Which orbitals give the best lower bound from a few operators: 4 electrons in 4 orbitals of serine with its C5–O6 bond stretched to 2.25 Å

Serine (C₃H₇NO₃, SMILES OCC(N)C(=O)O, with its heavy atoms numbered from the left), with its C5–O6 bond stretched from 1.20 to 2.25 Å. Bond lengths in Å: C5–O7 1.33. We keep 4 electrons in 4 localized RHF/6-31G orbitals, and freeze the other 52. Filled in the mean field: 1 = σ(C5–O7), 2 = p(O6). Empty: 3 = p(C5), 4 = σ*(C5–O7).

Let a_p and b_p remove an up and a down electron from orbital p, and E_pq = a_p†a_q + b_p†b_q. Then H = Σ h_pq E_pq + ½ Σ (pq|rs) (E_pq E_rs − δ_qr E_ps) is defined by these rounded integrals, with h_pq = h_qp and (pq|rs) = (qp|rs) = (rs|pq). Any others are set to zero. That can drop small repulsion integrals, apart from their mean field, which we add to h. With that and the rounding, this H is only a model of the active space. Energies are in millihartree.
h11 = −2348, h22 = −1631, h33 = −1288, h44 = −1071, h14 = 61, h23 = 10, h24 = −2, h34 = −5
(11|11) = 848, (11|22) = 189, (11|33) = 508, (11|44) = 710, (22|22) = 781, (22|33) = 222, (22|44) = 205, (33|33) = 584, (33|44) = 541, (44|44) = 677
(13|13) = 19, (14|14) = 176, (23|23) = 4, (34|34) = 37
(11|14) = −101, (11|23) = 14, (11|34) = 2, (22|14) = 20, (22|23) = −39, (22|24) = 2, (33|14) = 67, (33|23) = 17, (44|14) = −20, (44|23) = 15
(13|34) = 17, (14|23) = 2

E₀ is the lowest energy of this finite-basis H for 4 electrons with total spin 0. ⟨H⟩ is linear in the moments γ_pq = ⟨E_pq⟩ and Γ(pq|rs) = ⟨E_pq E_rs⟩ − δ_qr γ_ps, the spin-free one- and two-electron reduced density matrices (RDMs). As H is real, we can take the state to be real, with γ_pq = γ_qp and Γ(pq|rs) = Γ(rs|pq) = Γ(qp|sr). Minimizing ⟨H⟩ over all values of the moments that meet a chosen set of necessary conditions is a semidefinite program, and gives a lower bound (the variational 2-RDM method, or bootstrap).

Our operators are the excitations E_pq, the triplet excitations M_pq = √6 b_p†a_q, the singlet pairs S_pq = b_q a_p + b_p a_q, the triplet pairs T_pq = √6 a_q a_p, the hole pairs S† and T†, and c_p = √2 a_p and c†. The square roots only clear fractions. Averaging a state over all directions of its spin leaves γ and Γ unchanged, so we always do so, for trial states too. Then γ and Γ determine the averages of our operators' products. Normal ordering gives
⟨E_pq†E_rs⟩ = δ_pr γ_qs + Γ(qp|rs)
⟨M_pq†M_rs⟩ = 3δ_pr γ_qs − Γ(qp|rs) − 2Γ(qs|rp)
⟨S_pq†S_rs⟩ = Γ(pr|qs) + Γ(ps|qr)
⟨T_pq†T_rs⟩ = Γ(pr|qs) − Γ(ps|qr)
⟨c_p†c_q⟩ = γ_pq
For holes, add 2δ_pq w_rs + 2δ_rs w_pq − δ_ps w_rq − δ_rq w_ps to each Γ(pq|rs), where w = δ − γ.

The N-representability conditions that we impose are:
- Sum rules, two for the number of electrons and one for the total spin: R = Σ γ_pp − 4, R_pq = Σ_r Γ(pq|rr) − 3γ_pq and V_pq = Σ_r Γ(pr|rq) are zero.
- Box bounds: 0 ≤ γ_pp ≤ 2, 0 ≤ Γ(pp|qq) ≤ 4, and any other γ is within ±1 and Γ within ±2.
- ⟨A†A⟩ ≥ 0 for each single operator A above.
- The square O†O has ⟨O†O⟩ ≥ 0 for every real combination O of the operators in a chosen basis, so that their moment matrix ⟨A†B⟩ is positive semidefinite. It has a block for each type of operator, and the constant 1 counts as type E. Complete blocks give the P (S, T), Q (S†, T†) and G (E, M) conditions.

This H is small enough to diagonalize, so we do that first. To make a trial state, we take the main kets of the exact lowest state, and optimize and round their amplitudes. This trial state, which we don't normalize, gives an upper bound. In its kets, pq creates the singlet pair a_p†b_q† + a_q†b_p†, and pp creates a_p†b_p†.
ψ = 200|11 22⟩ − 14|22 44⟩ − 2|22 33⟩ + |14 22⟩
Its energy is U ≈ −5585.765, and its correlation energy, counted from its first ket, is 12.8. The orbitals hold 1.99, 2.00, 0.00 and 0.01 electrons. By the gap we mean U minus the lower bound, and by a gain or loss a rise or fall of the lower bound. We also solve with complete blocks beforehand, and use that bound and E₀ to judge our progress and decide when to stop.

We start with an empty basis. The bound is then −7393.

A complete block is the same condition in any orbitals, but a few operators are not, and nor are the box bounds. We add up to 15 operators in these orbitals, and then start again in atom-centred orbitals that span the same space. To set that budget, we made a first run in each set of orbitals, not shown here. Each could go past 9 operators while its gap was still large, but had to stop once it had 21 or more. They added 15 and 21 respectively, and the second was cut off with its gap still large. We took the smallest number, but at least 9. At each step we look for single operators or small groups that would rule out the current minimizer, and shortlist them, mainly by cheap estimates that use ψ. We try each candidate by solving again, and keep the one that raises the bound most per operator. Those that we show or work through are picked afterwards: the winner, and a sample that favours large gains and violations. Choices are made before rounding, and ties or very near ties are broken arbitrarily. Gains, losses and computed bounds follow from the rounded gaps, so a very small gain or loss shows as zero. Moments, matrix entries, weights and other diagnostics are each rounded from unrounded values, so they can disagree in the last digits, or show as zero when small. Numbers are computed in floating point unless they are called proved. Proved bounds are rounded outwards, and the windows between them come from the printed numbers, as do percentages. By the minimizer we mean the optimal moments, taken near their analytic centre if they aren't unique.

The dual solution is a certificate: it writes ⟨H⟩ as the bound plus nonnegative terms, such as weighted squares. A term's slack is its value in ψ, so the slacks add up to the gap and show where the bound, or ψ, falls short. In a tight certificate, an operator's square can therefore have a large weight only if the operator nearly annihilates ψ. A certificate's split into squares isn't unique, so squares that we quote in different places can come from different splits. In tables, O combines the new operators, and perhaps some already in the basis, so that its square has a negative average at the minimizer.

Step 1. The gap is 1807. We try 22 candidates, and show 7.
Terms with most slack, taking at most one from each block: 174(2 + Γ(14|33)) has 348; 176(2 + Γ(14|14)) has 327; 162(2 − Γ(11|14)) has 322.
The off-diagonal moments that lower the minimizer's energy most, relative to ψ, are Γ(11|14) = 2 (0.01 in ψ; coefficient −202 in ⟨H⟩, counting every term with this moment), Γ(14|14) = −2 (−0.14 in ψ; coefficient 176 in ⟨H⟩), Γ(14|33) = −2 (0.00 in ψ; coefficient 134 in ⟨H⟩) and Γ(22|23) = 2 (0.00 in ψ; coefficient −78 in ⟨H⟩).
add | O | ⟨O†O⟩ | in ψ | gain
E14, E33 | E14 + E33 | −4.0 | 0.01 | 348
E33, E41 | E33 + 0.6 E41 | −1.7 | 0.72 | 300
M11, M14 | M11 + M14 | −18 | <0.1 | 486
M22, M23 | M22 + M23 | −18 | 0 | 318
M22, M23, M33 | M23 + 0.8 M22 − 0.6 M33 | −22 | 0 | 328
S13, S34 | S13 + S34 | −8.0 | 0 | 206
S11†, S14† | S11† − S14† | −12 | <0.1 | 486
We keep M11 and M14. Since M14 takes an electron from the nearly empty σ*(C5–O7), it nearly annihilates ψ, and its square averages to only 0.029 there. The new certificate has M14 in the square of M14 + 0.73 M11, with weight 55.

Step 2. The gap is 1321. We try 22 candidates, and show 10.
Off the diagonal, the energy is lowered most by Γ(14|14) = −2 (−0.14 in ψ; coefficient 176 in ⟨H⟩), Γ(14|33) = −2 (0.00 in ψ; coefficient 134 in ⟨H⟩), Γ(22|23) = 2 (0.00 in ψ; coefficient −78 in ⟨H⟩) and Γ(14|44) = 2 (0.00 in ψ; coefficient −40 in ⟨H⟩).
add | O | ⟨O†O⟩ | in ψ | gain
E14, E33 | E14 + E33 | −4.0 | 0.01 | 188
E14, E41 | E14 + 0.6 E41 | −1.7 | 0.56 | 328
M13 | M13 − M14 | −17 | <0.1 | 10
M33 | M14 − M33 | −12 | <0.1 | 102
M41 | M14 − 0.6 M41 | −5.0 | 1.7 | 338
M43 | M11 − M43 | −10 | <0.1 | 5
M44 | M14 + M44 | −12 | <0.1 | 160
S11, S33, S44 | S33 + S44 + 0.7 S11 | −17 | 1.5 | 446
S13, S34 | S13 + S34 | −8.0 | 0 | 206
S11†, S44† | S11† + 0.6 S44† | −3.4 | 1.1 | 336
We keep M41, which moves an electron from σ(C5–O7) to σ*(C5–O7) and flips its spin. To see why M14 and M41 go together, note that M14|22 44⟩ = −M41|11 22⟩. These kets have amplitudes −14 and 200 in ψ, so they cancel in M14 − 0.07 M41. Its square averages to 0 in ψ, against 0.029 for M14 alone. The new certificate has M41 in the square of M14 − 0.08 M41, with weight 381, and its cross terms with M41 supply all of the coefficient 176 of Γ(14|14) in ⟨H⟩.

Step 3. The gap is 983. We try 22 candidates, and show 11.
(a) The minimizer has Γ(13|34) = −2 (0.00 in ψ; coefficient 34 in ⟨H⟩), Γ(14|33) = −2 (0.00 in ψ; coefficient 134 in ⟨H⟩), γ33 = 0.01, γ44 = 0.01, Γ(11|44) = 0, Γ(14|41) = 0 and Γ(33|33) = 0. For O = M14 − M33,
⟨O†O⟩ = [3γ44 − 2Γ(11|44) − Γ(14|41)] + [3γ33 − 3Γ(33|33)] + 2[2Γ(13|34) + Γ(14|33)] = 0.03 + 0.03 − 12.00 = −11.94, against less than 0.1 in ψ.
Adding M33 would constrain Γ(14|33) and Γ(13|34), whose box-bound terms have slack 188 + 68 = 256. It gains 176.
(b) The minimizer has Γ(22|23) = 2 (0.00 in ψ; coefficient −78 in ⟨H⟩), γ23 = −1 (0.00 in ψ; coefficient 20 in ⟨H⟩), γ22 = 1.99, Γ(22|22) = 1.99, Γ(22|33) = 0 and Γ(23|32) = 0. For O = S22† − S23†,
⟨O†O⟩ = [4 − 4γ22 + 2Γ(22|22)] + [2 − γ22 − γ33 + Γ(22|33) + Γ(23|32)] − 2[2Γ(22|23) − 2γ23] = 0.02 + 0.00 − 12.00 = −11.98, against 0 in ψ.
Adding S22† and S23† would constrain Γ(22|23) and γ23, whose box-bound terms have slack 212 + 104 = 316. They gain 318.
(c) The minimizer has Γ(11|24) = 1.66 (0.00 in ψ; coefficient 0 in ⟨H⟩), γ11 = 1.99, Γ(11|22) = 3.98, Γ(12|21) = −1.99 and Γ(12|41) = 0.16. For O = M21 + 0.5 M41,
⟨O†O⟩ = [3γ11 − 2Γ(11|22) − Γ(12|21)] + 0.25[3γ11 − 2Γ(11|44) − Γ(14|41)] − [2Γ(11|24) + Γ(12|41)] = 0.00 + 1.49 − 3.48 = −1.99, against 1.5 in ψ.
Adding M21 gains 0.
Gains from other candidates: E14 and E33 → 187; M12 → 0; M13 → 11; M22 and M23 → 322; M34 → 6; M43 → 6; M44 → 161; S13 and S34 → 252.
We keep M33, which flips the spin in p(C5). The new certificate has M33 in the square of M14 − 0.1 M11 − 0.1 M33 − 0.07 M41, with weight 299, and its cross terms with M33 supply 57 of the coefficient 134 of Γ(14|33) in ⟨H⟩.

Step 4. The gap is 807. We try 22 candidates, and show 9.
(a) The minimizer has Γ(11|34) = −2 (0.00 in ψ; coefficient 4 in ⟨H⟩), γ34 = 1 (0.00 in ψ; coefficient −10 in ⟨H⟩), Γ(13|41) = −1.60 (0.00 in ψ; coefficient 0 in ⟨H⟩), γ33 = 0.01, γ44 = 0.01, Γ(11|33) = 0.02, Γ(11|44) = 0, Γ(13|31) = −0.01 and Γ(14|41) = 0. For O = M13 − M14,
⟨O†O⟩ = [3γ33 − 2Γ(11|33) − Γ(13|31)] + [3γ44 − 2Γ(11|44) − Γ(14|41)] − 2[3γ34 − 2Γ(11|34) − Γ(13|41)] = 0.00 + 0.03 − 17.20 = −17.17, against less than 0.1 in ψ.
Adding M13 would constrain γ34 and Γ(11|34), whose box-bound terms have slack 10 + 8 = 18. It gains 11. The new minimizer satisfies this square mainly by moving Γ(11|34) from −2 to 0.67.
(b) The minimizer has Γ(22|23) = 2 (0.00 in ψ; coefficient −78 in ⟨H⟩), γ23 = −1 (0.00 in ψ; coefficient 20 in ⟨H⟩), γ22 = 1.99, Γ(22|22) = 1.98, Γ(22|33) = 0 and Γ(23|32) = 0. For O = M22 + M23,
⟨O†O⟩ = [3γ22 − 3Γ(22|22)] + [3γ33 − 2Γ(22|33) − Γ(23|32)] + 2[3γ23 − 3Γ(22|23)] = 0.03 + 0.03 − 18.00 = −17.94, against 0 in ψ.
Adding M22 and M23 would constrain Γ(22|23), Γ(12|24), γ23, Γ(23|33) and 2 more, whose box-bound terms have slack 212 + 159 + 104 + 12 + 16 = 503. They gain 415, and separately they gain 87 and 114.
Gains from other candidates: E14, E32 and E33 → 152; E21 and E24 → 188; M22 → 87; M23 → 114; M43 → 5; S22† and S23† → 318; T12† and T24† → 81.
We keep M22 and M23.

Step 5. The gap is 392. We try 22 candidates, and show 12.
Terms with most slack: 71(2 + Γ(14|33)) has 142; 37(2 + Γ(34|34)) has 74.
(a) The minimizer has Γ(11|34) = −2 (0.00 in ψ; coefficient 4 in ⟨H⟩), γ34 = 1 (0.00 in ψ; coefficient −10 in ⟨H⟩), Γ(13|41) = −1.60 (0.00 in ψ; coefficient 0 in ⟨H⟩), γ33 = 0, γ44 = 0.01, Γ(11|33) = 0, Γ(11|44) = 0, Γ(13|31) = 0 and Γ(14|41) = 0. For O = M13 − M14,
⟨O†O⟩ = [3γ33 − 2Γ(11|33) − Γ(13|31)] + [3γ44 − 2Γ(11|44) − Γ(14|41)] − 2[3γ34 − 2Γ(11|34) − Γ(13|41)] = 0.00 + 0.03 − 17.20 = −17.17, against less than 0.1 in ψ.
Adding M13 would constrain γ34 and Γ(11|34), whose box-bound terms have slack 10 + 8 = 18. It gains 11. The new minimizer satisfies this square mainly by moving Γ(11|34) from −2 to 0.67.
(b) The minimizer has Γ(14|33) = −2 (0.00 in ψ; coefficient 134 in ⟨H⟩) and Γ(33|33) = 0. For O = E14 + E33,
⟨O†O⟩ = [γ44 + Γ(14|41)] + [γ33 + Γ(33|33)] + 2Γ(14|33) = 0.01 + 0.00 − 4.00 = −3.99, against 0.01 in ψ.
Adding E14 and E33 would constrain Γ(14|33), whose box-bound term has slack 142. They gain 152.
(c) The minimizer has Γ(13|34) = 1, Γ(33|44) = 0 and Γ(34|43) = 0. For O = S13 + S34,
⟨O†O⟩ = [Γ(11|33) + Γ(13|31)] + [Γ(33|44) + Γ(34|43)] + 2[Γ(13|34) + Γ(14|33)] = 0.00 + 0.00 − 2.00 = −2.00, against 0 in ψ.
Adding S13 and S34 would constrain Γ(14|33), whose box-bound term has slack 142. They gain 150.
Gains from other candidates: E33 and E41 → 136; M12 → 0; M24 → 12; M32 → 8; S33 and S44 → 74; S22† and S24† → 12; S22†, S24† and S33† → 20; T13 and T34 → 152; T13† and T34† → 111.
We keep E14 and E33. Since E14 takes an electron from the nearly empty σ*(C5–O7), it nearly annihilates ψ, and its square averages to only 0.010 there. The new certificate has E14 in the square of E14 + E33, with weight 39, and its cross terms with E14 supply 77 of the coefficient 134 of Γ(14|33) in ⟨H⟩.

Step 6. The gap is 239.5. We try 28 candidates, and show 10.
Slack in each block or other part of the certificate, leaving out any that rounds to zero: box bounds 238, single operators 1, M 1.
(a) The minimizer has Γ(13|43) = −2 (0.00 in ψ; coefficient 34 in ⟨H⟩) and Γ(34|34) = −2 (0.00 in ψ; coefficient 37 in ⟨H⟩). For A = M34, B = M13, C = M43 and D = M31,
⟨A†A⟩ = 3γ44 − 2Γ(33|44) − Γ(34|43) = 0
⟨A†B⟩ = −3Γ(13|43) = 6, ⟨B†B⟩ = 3γ33 − 2Γ(11|33) − Γ(13|31) = 0
⟨A†C⟩ = −3Γ(34|34) = 6, ⟨B†C⟩ = −Γ(13|34) − 2Γ(14|33) = 0.02, ⟨C†C⟩ = 3γ33 − 2Γ(33|44) − Γ(34|43) = 0
⟨A†D⟩ = 3γ14 − Γ(13|34) − 2Γ(14|33) = 0.34, ⟨B†D⟩ = −3Γ(13|13) = 6, ⟨C†D⟩ = −3Γ(13|43) = 6, ⟨D†D⟩ = 3γ11 − 2Γ(11|33) − Γ(13|31) = 5.92
So O = A − 0.9B − 0.9C + 0.6D has ⟨O†O⟩ = −32, against 2.2 in ψ.
Adding M13, M31, M34 and M43 would constrain Γ(34|34), Γ(13|43), Γ(13|13), γ34 and Γ(11|34), whose box-bound terms have slack 74 + 68 + 38 + 10 + 8 = 198. They gain 198.2.
(b) The minimizer has Γ(11|34) = −2 (0.00 in ψ; coefficient 4 in ⟨H⟩) and γ34 = 1 (0.00 in ψ; coefficient −10 in ⟨H⟩). For A = M13 and B = M14,
⟨A†A⟩ = 3γ33 − 2Γ(11|33) − Γ(13|31) = 0
⟨A†B⟩ = 3γ34 − 2Γ(11|34) − Γ(13|41) = 8.60, ⟨B†B⟩ = 3γ44 − 2Γ(11|44) − Γ(14|41) = 0.04
So O = A − B has ⟨O†O⟩ = −17, against less than 0.1 in ψ.
Adding M13 would constrain γ34 and Γ(11|34), whose box-bound terms have slack 10 + 8 = 18. It gains 10.7. The new minimizer satisfies this square mainly by moving Γ(11|34) from −2 to 0.67.
Gains from other candidates: E12 → 0.0; E23 → 8.0; E32 → 7.7; M21 → 0.0; M24 → 12.0; M32 → 7.7; S14, S33 and S44 → 143.1; S14† and S33† → 67.6.
We keep M13, M31, M34 and M43. The new certificate has M31 in the square of M13 − 0.4 M43 − 0.04 M31 − 0.03 M11 + …, with weight 78, and its cross terms with M31 supply all of the coefficient 19 of Γ(13|13) in ⟨H⟩.

Steps 7 to 9, showing only what we keep:
step | gap | add | O | ⟨O†O⟩ | in ψ | gain
7 | 41.3 | M24 | M22 − M24 | −18 | 0 | 21.6
8 | 19.66 | M21 | M21 − M34 | −6.0 | 0.03 | 9.98
9 | 9.68 | M32 | M23 − 0.6 M32 | −5.0 | 2.2 | 7.95

With 15 operators added, the bound is −5587.499 and the gap is 1.734.

The sum-of-squares certificate for the conditions that we chose, rounded to rational numbers and verified in exact arithmetic, proves E₀ ≥ −5587.500. These are some of its main squares:
weight | operator | slack
400 | M14 − 0.07 M41 + 0.07 M11 − 0.03 M22 + … | 0.04
102 | M21 − 0.03 M24 + … | 0.04
81 | M13 − 0.36 M43 − 0.09 M34 − 0.04 M31 + … | 0.43

With the trial state, we have proved −5587.500 ≤ E₀ ≤ −5585.764, a window of 1.736, or 14% of ψ's correlation energy. Our earlier diagonalization gave E₀ ≈ −5585.803, so the lower bound is off by 1.697 and the upper by 0.039.

Now take atom-centred orbitals. In terms of the first set of orbitals χ, they are:
1 = sp(C5→O7) ≈ 0.59χ1 + 0.81χ4
2 = sp(O7→C5) ≈ 0.81χ1 − 0.59χ4
3 = p(O6) ≈ χ2 − 0.06χ3
4 = p(C5) ≈ 0.06χ2 + χ3
The integrals are rounded afresh, so E₀ may change a little:
h11 = −1461, h22 = −1958, h33 = −1631, h44 = −1288, h12 = −592, h13 = 2, h14 = −3, h23 = −1, h34 = −10
(11|11) = 781, (11|22) = 551, (11|33) = 217, (11|44) = 594, (22|22) = 1063, (22|33) = 175, (22|44) = 456, (33|33) = 787, (33|44) = 218, (44|44) = 586
(12|12) = 17, (14|14) = 47, (24|24) = 9
(11|12) = 33, (11|34) = −5, (22|12) = 13, (22|34) = −4, (33|12) = −2, (33|34) = −5, (44|12) = 4, (44|34) = −4
(14|24) = −3

As before, we first diagonalize H, solve with complete blocks, and make a trial state:
ψ = 1000|22 33⟩ + 828|12 33⟩ + 499|11 33⟩ + 61|22 34⟩ + 49|12 34⟩ + 28|11 34⟩ − 14|33 44⟩ − 3|13 22⟩ + 2|11 23⟩ + 2|24 33⟩
Its energy is U ≈ −5587.925, and its correlation energy, counted from the determinant of its most occupied natural orbitals, is 12.9. The orbitals hold 0.71, 1.29, 1.99 and 0.01 electrons.

With the same starting basis, the bound is −6144.

Steps 1 to 4, showing only what we keep:
step | gap | add | O | ⟨O†O⟩ | in ψ | gain
1 | 556 | S11†, S12†, S22† | S12† + 0.9 S11† + 0.7 S22† | −13 | 0.3 | 200
2 | 356 | S11, S12, S22, S44 | S44 − 0.7 S12 + 0.6 S11 + 0.5 S22 | −16 | 0.1 | 287
3 | 69.2 | c3, c4 | c4 − 0.4 c3 | −0.48 | 0.23 | 33.3
4 | 35.9 | c1 | c4 − 0.7 c1 | −1.0 | 0.36 | 7.1

Step 5. The gap is 28.77. We try 22 candidates, and show 11.
Slack by part: box bounds 20.0, single operators 2.0, S 2.0, S† 0.1, c 4.7.
Terms with most slack: 6.0(2 + Γ(13|32)) has 6; the square of c4 − 0.21 c3 − 0.03 c1 with weight 106 has 5.
(a) The minimizer has Γ(13|32) = −2 (−0.94 in ψ; coefficient 0 in ⟨H⟩). For A = T13† and B = T23†,
⟨A†A⟩ = 6 − 3γ11 − 3γ33 + Γ(11|33) − Γ(13|31) = 0.14
⟨A†B⟩ = −3γ12 + Γ(12|33) − Γ(13|32) = 1.06, ⟨B†B⟩ = 6 − 3γ22 − 3γ33 + Γ(22|33) − Γ(23|32) = 0.07
So O = A − B has ⟨O†O⟩ = −1.9, against 0.04 in ψ.
Adding T13† and T23† would constrain Γ(13|32) and Γ(12|33), whose box-bound terms have slack 6.3 + 1.3 = 7.6. They gain 5.57.
(b) The minimizer has γ13 = −1 (0.00 in ψ; coefficient 4 in ⟨H⟩), γ23 = 1 (0.00 in ψ; coefficient −2 in ⟨H⟩), γ11 = 0.70, γ12 = 0.98, γ22 = 1.30 and γ33 = 1.93. For O = c1 − 0.8 c2 + 0.7 c3,
⟨O†O⟩ = γ11 + 0.64γ22 + 0.49γ33 − 1.6γ12 + 1.4γ13 − 1.12γ23 = 0.70 + 0.83 + 0.95 − 1.57 − 1.40 − 1.12 = −1.61, against 1.0 in ψ.
Adding c2 would constrain γ23, whose box-bound term has slack 2.0. It gains 5.78.
(c) The minimizer has Γ(34|44) = −1.46 (0.00 in ψ; coefficient −8 in ⟨H⟩), Γ(33|44) = 0.07, Γ(34|43) = 0.07 and Γ(44|44) = 0.04. For O = S34 + S44,
⟨O†O⟩ = [Γ(33|44) + Γ(34|43)] + 2Γ(44|44) + 4Γ(34|44) = 0.14 + 0.08 − 5.84 = −5.62, against 0.01 in ψ.
Adding S34 gains 1.54.
Gains from other candidates: E31 and E32 → 6.11; M21 and M33 → 5.31; M31 and M32 → 4.67; M33 and M34 → 3.25; M33, M34 and M44 → 8.59; M34 and M44 → 1.66; S13 → 0.00; T13 and T23 → 7.39.
We keep c2, which takes an electron from sp(O7→C5). The operator c2 − 1.3 c1 takes an electron from the antibonding combination of sp(O7→C5) and sp(C5→O7), φ2 − 1.3φ1 (where φ_p is orbital p), which holds only 0.011 electrons. So its square averages to only 0.029 in ψ, against 1.3 for c2 alone. The new certificate has c2 in the square of c1 − 0.72 c2 + …, with weight 60.

Step 6. The gap is 22.99. We try 22 candidates, and show 11.
(a) The minimizer has Γ(13|32) = −2 (−0.94 in ψ; coefficient 0 in ⟨H⟩), γ11 = 0.71, γ12 = 0.96, γ22 = 1.29, Γ(11|33) = 1.38, Γ(12|33) = 2, Γ(13|31) = −0.70, Γ(22|33) = 2.52 and Γ(23|32) = −1.26. For O = M31 − M32,
⟨O†O⟩ = [3γ11 − 2Γ(11|33) − Γ(13|31)] + [3γ22 − 2Γ(22|33) − Γ(23|32)] − 2[3γ12 − 2Γ(12|33) − Γ(13|32)] = 0.07 + 0.09 − 1.76 = −1.60, against less than 0.01 in ψ.
Adding M31 and M32 would constrain Γ(13|32) and Γ(12|33), whose box-bound terms have slack 6.3 + 1.3 = 7.6. They gain 4.79.
(b) For O = E31 + E32,
⟨O†O⟩ = [γ11 + Γ(13|31)] + [γ22 + Γ(23|32)] + 2[γ12 + Γ(13|32)] = 0.01 + 0.03 − 2.08 = −2.04, against 0.01 in ψ.
Adding E31 and E32 would constrain Γ(13|32), whose box-bound term has slack 6.3. They gain 6.14.
(c) For O = T13 − 0.8 T23,
⟨O†O⟩ = [Γ(11|33) − Γ(13|31)] + 0.64[Γ(22|33) − Γ(23|32)] − 1.6[Γ(12|33) − Γ(13|32)] = 2.08 + 2.42 − 6.40 = −1.90, against 0.06 in ψ.
Adding T13 and T23 would constrain Γ(13|32) and Γ(12|33), whose box-bound terms have slack 6.3 + 1.3 = 7.6. They gain 7.16.
Gains from other candidates: E13 and E23 → 6.39; M33 and M34 → 3.40; M33, M34 and M44 → 7.40; S24 → 0.00; S34 → 2.08; S13† → 0.00; S23† → 0.00; T13† and T23† → 6.37.
We keep T13 and T23. The operator T23 − 1.3 T13 takes an electron from the antibonding combination of sp(O7→C5) and sp(C5→O7), φ2 − 1.3φ1, which holds only 0.011 electrons. So its square averages to only 0.087 in ψ, against 3.8 for T23 alone. The new certificate has T23 in the square of T13 − 0.74 T23, with weight 4.0.

Step 7. The gap is 15.83. We try 23 candidates, and show 10.
Slack by part: box bounds 8.5, single operators 1.8, S 1.5, S† 0.1, T 0.2, c 3.7.
Terms with most slack: 2.0(2 − Γ(11|34)) has 3.8; 2.0(2 − Γ(33|34)) has 3.8; the square of c4 − 0.17 c1 − 0.16 c3 + 0.11 c2 with weight 130 has 2.9.
add | O | ⟨O†O⟩ | in ψ | gain
E11, E34 | E34 − 0.8 E11 | −2.5 | 0.46 | 3.43
M11, M12 | M11 − 0.8 M12 | −0.052 | 0.0018 | 4.27
M33, M34 | M33 + M34 | −10 | <0.1 | 3.41
S14 | S14 + 0.8 S44 | −0.15 | 0.003 | 0.00
S23 | S11 − 0.8 S22 − 0.6 S23 | −0.48 | 0.61 | 0.00
S24 | S24 + 0.9 S44 | −0.21 | 0.005 | 0.00
S34 | S34 + S44 | −6.1 | 0.01 | 2.12
S23† | S23† − 0.8 S22† | −1.1 | 0.25 | 0.00
S33†, S34† | S33† − S34† | −6.7 | 0.01 | 3.40
S44† | S22† + 0.6 S12† + 0.1 S44† | −0.040 | 0.034 | 3.02
We keep S44†, which puts a singlet pair into p(C5). The new certificate has S44† in the square of S12† + 0.92 S22† + 0.38 S11† + 0.016 S44†, with weight 214.

Step 8. The gap is 12.81. We try 14 candidates, and show 8.
(a) The minimizer has Γ(34|44) = −1.65 (0.00 in ψ; coefficient −8 in ⟨H⟩), γ33 = 1.97, γ34 = 0.24, γ44 = 0.03, Γ(33|44) = 0.03, Γ(34|43) = 0.03 and Γ(44|44) = 0.01. For O = S34† + 0.6 S44†,
⟨O†O⟩ = [2 − γ33 − γ44 + Γ(33|44) + Γ(34|43)] + 0.36[4 − 4γ44 + 2Γ(44|44)] + 1.2[2Γ(34|44) − 2γ34] = 0.06 + 1.40 − 4.54 = −3.08, against 1.2 in ψ.
Adding S34† gains 2.47.
(b) The minimizer has Γ(11|34) = 2 (0.08 in ψ; coefficient −10 in ⟨H⟩), Γ(11|33) = 1.40, Γ(11|44) = 0.01, Γ(13|31) = −0.71, Γ(13|41) = −0.18 and Γ(14|41) = −0.01. For O = T14 − 0.6 T13,
⟨O†O⟩ = [Γ(11|44) − Γ(14|41)] + 0.36[Γ(11|33) − Γ(13|31)] − 1.2[Γ(11|34) − Γ(13|41)] = 0.02 + 0.76 − 2.62 = −1.84, against 0.63 in ψ.
Adding T14 would constrain Γ(11|34), whose box-bound term has slack 3.8. It gains 0.00. The new minimizer satisfies this square mainly by moving Γ(13|41) from −0.18 to 1.81.
(c) The minimizer has Γ(14|44) = −0.045 (0.00 in ψ; coefficient 0 in ⟨H⟩). For O = S14 + 0.9 S44,
⟨O†O⟩ = [Γ(11|44) + Γ(14|41)] + 1.62Γ(44|44) + 3.6Γ(14|44) = 0.000 + 0.016 − 0.162 = −0.146, against 0.003 in ψ.
Adding S14 gains 0.00.
Gains from other candidates: S13 → 0.00; S24 → 0.00; S34 → 2.42; S23† → 0.00; T24 → 0.00.
We keep S34†, which puts a singlet pair into p(O6) and p(C5). Note that S34†|12 34⟩ = −S44†|12 33⟩. These kets have amplitudes 49 and 828 in ψ, so they cancel in S34† + 0.059 S44†. Its square averages to 0.00002 in ψ, against 0.014 for S34† alone. The new certificate has S34† in the square of S34† + 0.14 S44†, with weight 3.6.

With 15 operators added, the bound is −5598.27 and the gap is 10.34.

For a proof in whole numbers, we take the conditions that we chose, and leave out operators or split blocks wherever that loses little. We then search for whole numbers near their sum-of-squares certificate for 10⟨H⟩, by lattice reduction and simulated annealing, having found nothing good enough for 2⟨H⟩ or 4⟨H⟩. Each Gram matrix Z below is given by its lower triangle. It is positive semidefinite, since in Gaussian elimination every pivot is positive, and so Σ Z_AB ⟨A†B⟩ ≥ 0.

S12: 2548
S11: −837 2247
S22: −1724 −422 1662
S44: −54 99 −5 24
Pivots: 2548, 1972, 0.21, 16

S12†: 2267
S22†: 1784 2088
S11†: 997 465 588
S34†: 0 0 0 28
S44†: 39 27 19 5 2
Pivots: 2267, 684, 0.23, 28, 0.35

T13: 41
T23: −30 22
Pivots: 41, 0.05

c4: 1606
c1: −30 340
c2: 0 −238 167
c3: −240 19 −10 37
Pivots: 1606, 339, 0.12, 0.26

Single squares, with |O|² = O†O: 597|E24|² + 1570|M34|² + 1674|S24|² + 2632|S14|² + 963|T34†|²
Sum rules: −8687 R + 548 R11 + 80 R12 + 147 R22 + 1581 R33 − 100 R34 + 2727 R44 − 2313 V11 − 60 V12 − 2332 V22 + 2354 V33 + 151 V44
Subtract the averages of all these from 10⟨H⟩. For example, these coefficients of 10⟨H⟩ split as follows:
γ12: −11840 = −11124 (S†) − 476 (c) − 240 (sum rules)
Γ(11|12): 660 = −3348 (S) + 3988 (S†) + 20 (sum rules)
Γ(12|21): 170 = 2548 (S) + 2267 (S†) − 4645 (sum rules)
Γ(12|22): 260 = −6896 (S) + 7136 (S†) + 20 (sum rules)
Γ(12|33): −40 = −60 (T) + 80 (sum rules) − 60 (remainder)
The remainder is −55828 + 2γ13 + 33Γ(11|44) − 2Γ(12|12) − 60Γ(12|33) − 2Γ(14|14) + 20Γ(22|34) + 12Γ(22|44) + 2Γ(24|24) + 21Γ(33|44), which by the box bounds is at least −56002.
So E₀ ≥ −56002/10. The computed bound was −5598.27, so this shorter proof gives up 1.93.

With the trial state, we have proved −5600.20 ≤ E₀ ≤ −5587.92, a window of 12.28, or 95% of ψ's correlation energy. Our earlier diagonalization gave E₀ ≈ −5587.94, so the lower bound is off by 12.26 and the upper by 0.02.

Each set of orbitals has its own trial state, and complete blocks would leave them gaps of 0.043 and 0.015. So to compare them, we give how far each gap is above that:
operators added, at most | localized orbitals | atom-centred orbitals
0 | 1807 | 556
3 | 983 | 356
6 | 392 | 356
9 | 239.5 | 35.9
12 | 41.3 | 22.97
15 | 1.691 | 10.32